Does a stack of four dielectric layers reflect at every angle up to 60°?

An infinite stack of period 1 has thicknesses d = 0.2, 0.4, 0.1 and 0.3 and permittivities ε = 8, 4, 20 and 4. Let ν be the period over the vacuum wavelength, and λ = (2πν)². Light that has angle θ in vacuum obeys −(p u′)′ = λ w u, with p = 1 and w = ε − sin²θ for TE waves, or p = 1/ε and w = 1 − sin²θ/ε for TM waves. The first gap runs from ν₁ to ν₂. Is any frequency in it for both polarizations and all θ ≤ 60°?

Bounds are rounded outwards (lower ones down, upper ones up). Percentages come from the printed numbers.

As θ grows w falls, so by min–max every edge rises, and only ν₂ at 0° and ν₁ at 60° matter. At 0° the two polarizations have the same bands, so start there with TE. The edges are the two lowest antiperiodic eigenvalues λⱼ = 1/xⱼ, and by Hadamard's theorem the period's transfer matrix has (2 + tr T)/4 = Π(1 − λxⱼ). A layer with r = d/p, m = wd and φ² = λrm multiplies (u, pu′) by [[cos φ, r sin φ/φ], [−λm sin φ/φ, cos φ]]. The running product T is a power series with exact rational coefficients, shown here cut short and rounded:

through layer | r | m | T₁₁ | T₁₂ | T₂₁ | T₂₂
1 | 0.2 | 1.6 | 1 − 0.16λ + 0.0042667λ² | 0.2 − 0.010667λ | −1.6λ + 0.085333λ² | 1 − 0.16λ + 0.0042667λ²
2 | 0.4 | 1.6 | 1 − 1.12λ + 0.17493λ² | 0.6 − 0.18133λ | −3.2λ + 1.024λ² | 1 − 0.8λ + 0.12373λ²
3 | 0.1 | 2 | 1 − 1.54λ + 0.40167λ² | 0.7 − 0.32467λ | −5.2λ + 3.6507λ² | 1 − 2.1λ + 0.60807λ²
4 | 0.3 | 1.2 | 1 − 3.28λ + 1.8731λ² | 1 − 1.0987λ | −6.4λ + 6.5067λ² | 1 − 3.12λ + 1.4315λ²

The full, unrounded product has
(2 + tr T)/4 ≈ 1 − 1.6 λ + 0.8261333 λ² − 0.1635271 λ³ + 0.01711848 λ⁴ − 0.001110183 λ⁵ + …

The xⱼ are the Green's operator's eigenvalues, all positive, and Newton's identities give its traces sₙ = Σ xⱼⁿ:
s₁ = Σr Σm/4 = 1×6.4/4 = 1.6
s₂ ≈ 1.6 s₁ − 0.8261333 × 2 ≈ 0.9077334
s₃ ≈ 1.6 s₂ − 0.8261333 s₁ + 0.1635271 × 3 ≈ 0.6211415
s₄ ≈ 1.6 s₃ − 0.8261333 s₂ + 0.1635271 s₁ − 0.01711848 × 4 ≈ 0.4370871
s₅ ≈ 1.6 s₄ − 0.8261333 s₃ + 0.1635271 s₂ − 0.01711848 s₁ + 0.001110183 × 5 ≈ 0.3127940

Since x₁ ≤ s₁, ν₁ ≥ 0.125 (Lyapunov, Krein). The ratio sₙ/sₙ₋₁ bounds x₁ from below, being a weighted mean of the xⱼ. Likewise the roots of (s₃ − xs₂)(s₅ − xs₄) = (s₄ − xs₃)² are Ritz values, and bound x₁ and x₂ from below. From these s₂ to s₅, x² − 1.13698x + 0.296496 ≈ 0, so x₁ ≥ 0.73184 and x₂ ≥ 0.405. Each leaves less of s₅ for the other: x₁⁵ + x₂⁵ ≤ s₅, with x₂ ≤ x₁, gives x₁ ≤ 0.78700 and x₂ ≤ 0.635. The exact traces confirm all four. Without rounding, in terms of ν = 1/(2π√x), and ending at other traces, against a true gap of about 0.029567 (uncertified, from the roots of 2 + tr T):

last trace | ν₁ | ν₂ | share of the gap proved
1 | ≥ 0.125 | ≥ 0.177 | none
2 | [0.163, 0.212] | ≥ 0.193 | none
3 | [0.172, 0.193] | ≥ 0.194 | 3.38%
4 | [0.176, 0.190] | [0.196, 0.528] | 20.3%
5 | [0.1794, 0.1861] | [0.199, 0.251] | 43.6%
6 | [0.1819, 0.1831] | [0.2081, 0.2160] | 84.6%
7 | [0.18235, 0.18247] | [0.2114, 0.2125] | 97.8%
8 | [0.1823953, 0.1824051] | [0.21189, 0.21203] | 99.7%
9 | [0.1823991, 0.1824001] | [0.211958, 0.211974] | 99.97%

For TM at 60°:

through layer | r | m | T₁₁ | T₁₂ | T₂₁ | T₂₂
1 | 1.6 | 0.18125 | 1 − 0.145λ + 0.0035042λ² | 1.6 − 0.077333λ | −0.18125λ + 0.0087604λ² | 1 − 0.145λ + 0.0035042λ²
2 | 1.6 | 0.325 | 1 − 0.695λ + 0.091621λ² | 3.2 − 0.864λ | −0.50625λ + 0.13118λ² | 1 − 0.925λ + 0.12267λ²
3 | 2 | 0.09625 | 1 − 1.8038λ + 0.45490λ² | 5.2 − 3.0862λ | −0.6025λ + 0.24989λ² | 1 − 1.3293λ + 0.30629λ²
4 | 1.2 | 0.24375 | 1 − 2.673λ + 1.0574λ² | 6.4 − 5.5003λ | −0.84625λ + 0.78955λ² | 1 − 2.743λ + 1.3183λ²

The full, unrounded product has
(2 + tr T)/4 ≈ 1 − 1.354 λ + 0.593917 λ² − 0.100756 λ³ + 0.00906576 λ⁴ − 0.000505921 λ⁵ + …

s₁ = Σr Σm/4 = 6.4×0.84625/4 = 1.354
s₂ ≈ 1.354 s₁ − 0.593917 × 2 ≈ 0.645482
s₃ ≈ 1.354 s₂ − 0.593917 s₁ + 0.100756 × 3 ≈ 0.372087
s₄ ≈ 1.354 s₃ − 0.593917 s₂ + 0.100756 s₁ − 0.00906576 × 4 ≈ 0.220604
s₅ ≈ 1.354 s₄ − 0.593917 s₃ + 0.100756 s₂ − 0.00906576 s₁ + 0.000505921 × 5 ≈ 0.133000

From these s₂ to s₅, x² − 0.95390x + 0.20811 ≈ 0, so x₁ ≥ 0.61613 and x₂ ≥ 0.337. Then x₁ ≤ 0.66357 and x₂ ≤ 0.536. The exact traces confirm all four. Without rounding, in terms of ν = 1/(2π√x), and ending at other traces, against a true gap of about 0.03198:

last trace | ν₁ | ν₂ | share of the gap proved
1 | ≥ 0.136 | ≥ 0.193 | none
2 | [0.177, 0.231] | ≥ 0.211 | none
3 | [0.187, 0.210] | ≥ 0.211 | 3.13%
4 | [0.192, 0.207] | [0.213, 0.578] | 18.8%
5 | [0.1953, 0.2028] | [0.217, 0.274] | 44.4%
6 | [0.1981, 0.1995] | [0.2263, 0.2353] | 83.8%
7 | [0.19866, 0.19880] | [0.2300, 0.2313] | 97.6%
8 | [0.198716, 0.198728] | [0.23062, 0.23077] | 99.7%
9 | [0.1987208, 0.1987220] | [0.230693, 0.230712] | 99.97%

So ν₁ at 60° lies in [0.1987208, 0.1987220] for TM, and nine traces likewise put it in [0.19189, 0.19190] for TE, against [0.211958, 0.211974] for ν₂ at 0°. Hence 0.1987220 < ν < 0.211958 is in the gap throughout, which is 45% of the gap proved at 0°.